Adding strictly correlated electrons to 7 sites of a kagome lattice

A finite lattice model has any number of electrons, at most one per site. Along two unit vectors at 60°, the sites are A (1,0), B (2,0), C (0,1), D (0,2), E (1,2), F (2,2), G (0,4). The Coulomb pair energy 60/r is rounded to w = 60, 35, 30, 23, 20, 17, 17 at squared distances r² = 1, 3, 4, 7, 9, 12, 13. For 0 ≤ x ≤ 0.8 the mean occupations are ρ = A x, B 0.4, C 0.2 + x, D 0.9, E 0.7, F 0.9, G x. A plan is a mixture of configurations (lists of occupied sites) with these means, and V(x) is the least mean repulsion of any plan.

The pair energies are
   B  C  D  E  F  G
A 60 60 35 30 23 17
B    35 30 35 30 17
C       60 35 23 20
D          60 30 30
E             60 35
F                30

Lower bounds. For a potential u on the sites, let c be the least of repulsion minus summed u over the 128 configurations. Averaging over a plan gives V(x) ≥ c + Σ u_i ρ_i(x), a line of slope u_A + u_C + u_G. Each u below is optimal at the stated x, and a configuration that attains c is in brackets.
1. At x = 0, u = (88, 95, 118, 150, 155, 120, 77) has c = 238 − 513 = −275 (ADEF) and Σuρ = 413.1 + 283x, so V ≥ 138.1 + 283x.
2. At x = 0.8, u = (195, 172, 203, 215, 220, 168, 132) has c = 500 − 1085 = −585 (ABCDFG) and Σuρ = 608.1 + 530x, so V ≥ 23.1 + 530x.
3. Lines 1 and 2 cross at x ≈ 0.47, where u = (148, 125, 178, 185, 190, 138, 102) has c = 416 − 839 = −423 (ACDEF) and Σuρ = 509.3 + 428x, so V ≥ 86.3 + 428x.
4. Lines 1 and 3 cross at x ≈ 0.36, where u = (108, 112, 138, 162, 172, 138, 97) has c = 238 − 580 = −342 (ADEF) and Σuρ = 462.8 + 343x, so V ≥ 120.8 + 343x.
5. Lines 2 and 3 cross at x ≈ 0.62, where u = (170, 147, 178, 195, 200, 148, 112) has c = 349 − 824 = −475 (ABDEG) and Σuρ = 543.1 + 460x, so V ≥ 68.1 + 460x.
6. Lines 1 and 4 cross at x ≈ 0.29, where u = (91.5, 95.5, 121.5, 150, 155.5, 117, 80.5) has c = 238 − 514 = −276 (ADEF) and Σuρ = 411.65 + 293.5x, so V ≥ 135.65 + 293.5x.
7. Lines 3 and 4 cross at x ≈ 0.41, where u = (143, 123, 173, 180, 188, 136, 102) has c = 333 − 742 = −409 (ACEFG) and Σuρ = 499.8 + 418x, so V ≥ 90.8 + 418x.
8. Lines 3 and 5 cross at x ≈ 0.57, where u = (148, 125, 178, 195, 200, 148, 112) has c = 416 − 869 = −453 (ACDEF) and Σuρ = 534.3 + 438x, so V ≥ 81.3 + 438x.
9. Lines 2 and 5 cross at x ≈ 0.64, where u = (190, 167, 198, 215, 220, 168, 132) has c = 349 − 924 = −575 (ABDEG) and Σuρ = 605.1 + 520x, so V ≥ 30.1 + 520x.

Upper bounds. At both ends, and wherever the highest line changes, a plan attains it:
x = 0: 0.5 DEF + 0.2 BDF + 0.1 BCDF + 0.1 BDE + 0.1 CEF costs 0.5·150 + 0.2·90 + 0.1·208 + 0.1·125 + 0.1·118 = 138.1.
Lines 1 and 6, x = 2.45/10.5 = 7/30: 4/15 CDEF + 7/30 ADEF + 7/30 BDFG + 0.1 BDE + 0.1 CEF + 1/15 BCDF costs (4/15)·268 + (7/30)·238 + (7/30)·167 + 0.1·125 + 0.1·118 + (1/15)·208 = 3062/15.
Lines 6 and 4, x = 14.85/49.5 = 0.3: 0.3 ADEF + 0.3 CDEF + 0.2 BDFG + 0.1 BCDF + 0.1 BCEG costs 0.3·238 + 0.3·268 + 0.2·167 + 0.1·208 + 0.1·177 = 223.7.
Lines 4 and 7, x = 30/75 = 0.4: 0.4 ADEF + 0.3 BCDFG + 0.2 CDEF + 0.1 BCEG costs 0.4·238 + 0.3·305 + 0.2·268 + 0.1·177 = 258.
Lines 7 and 3, x = 4.5/10 = 0.45: 0.35 ADEF + 0.3 BCDFG + 0.15 CDEF + 0.1 BCDEG + 0.05 ACEF + 0.05 ACEFG costs 0.35·238 + 0.3·305 + 0.15·268 + 0.1·357 + 0.05·231 + 0.05·333 = 278.9.
Lines 3 and 8, x = 5/10 = 0.5: 0.3 ADEF + 0.3 BCDFG + 0.1 ACDEF + 0.1 ACEFG + 0.1 BCDEG + 0.1 CDEF costs 0.3·238 + 0.3·305 + 0.1·416 + 0.1·333 + 0.1·357 + 0.1·268 = 300.3.
Lines 8 and 5, x = 13.2/22 = 0.6: 0.3 ACDEF + 0.3 BCDFG + 0.1 ACEFG + 0.1 ADEF + 0.1 ADEFG + 0.1 BCDEG costs 0.3·416 + 0.3·305 + 0.1·333 + 0.1·238 + 0.1·350 + 0.1·357 = 344.1.
Lines 5 and 9, x = 38/60 = 19/30: 11/30 ACDEF + 0.3 BCDFG + 2/15 ADEFG + 0.1 ACEFG + 1/15 BCDEG + 1/30 ABDEG costs (11/30)·416 + 0.3·305 + (2/15)·350 + 0.1·333 + (1/15)·357 + (1/30)·349 = 10783/30.
Lines 9 and 2, x = 7/10 = 0.7: 0.3 ACDEF + 0.3 BCDFG + 0.2 ACDEFG + 0.1 ABDEG + 0.1 ACEFG costs 0.3·416 + 0.3·305 + 0.2·548 + 0.1·349 + 0.1·333 = 394.1.
x = 0.8: 0.3 ACDEFG + 0.2 ABCDFG + 0.2 ACDEF + 0.1 ACEFG + 0.1 BCDEG + 0.1 BCDFG costs 0.3·548 + 0.2·500 + 0.2·416 + 0.1·333 + 0.1·357 + 0.1·305 = 447.1.
Mixing neighbouring plans attains it in between, so V is exact throughout. Its greatest sag below its end-to-end chord is 34.6, and relative to that the largest gap was 45% with 2 lines, 12% with 3, 4.7% with 4, 2.0% with 5 to 7 and 1.7% with 8.

At a kink two potentials are optimal, so their difference stops a combination of counts n from fluctuating:
x | slope | in every optimal plan
7/30 | 283 → 293.5 | 7n(ACG) + n(BE) − 6n(F) = 2, and also n(ABCEG) = 2
0.3 | 293.5 → 343 | 14n(F) + 11n(ABCEG) + 8n(D) = 44, and also n(ABCDEFG) = 4
0.4 | 343 → 418 | 35n(AC) + 18n(D) + 16n(E) + 11n(B) + 5n(G) − 2n(F) = 67, and also n(AC) = 1
0.45 | 418 → 428 | 5n(ACD) + 2n(BEF) = 14
0.5 | 428 → 438 | n(DEFG) = 3
0.6 | 438 → 460 | n(AB) = 1
19/30 | 460 → 520 | n(ABCDEFG) = 5
0.7 | 520 → 530 | n(ABC) = 2
For any bias b between 343 and 418, V(x) − bx is least at x = 0.4. Of the slope's overall rise of 247, the kinks where the total number is sharp carry 49.5 at x = 0.3 (four electrons) and 60 at x = 19/30 (five electrons).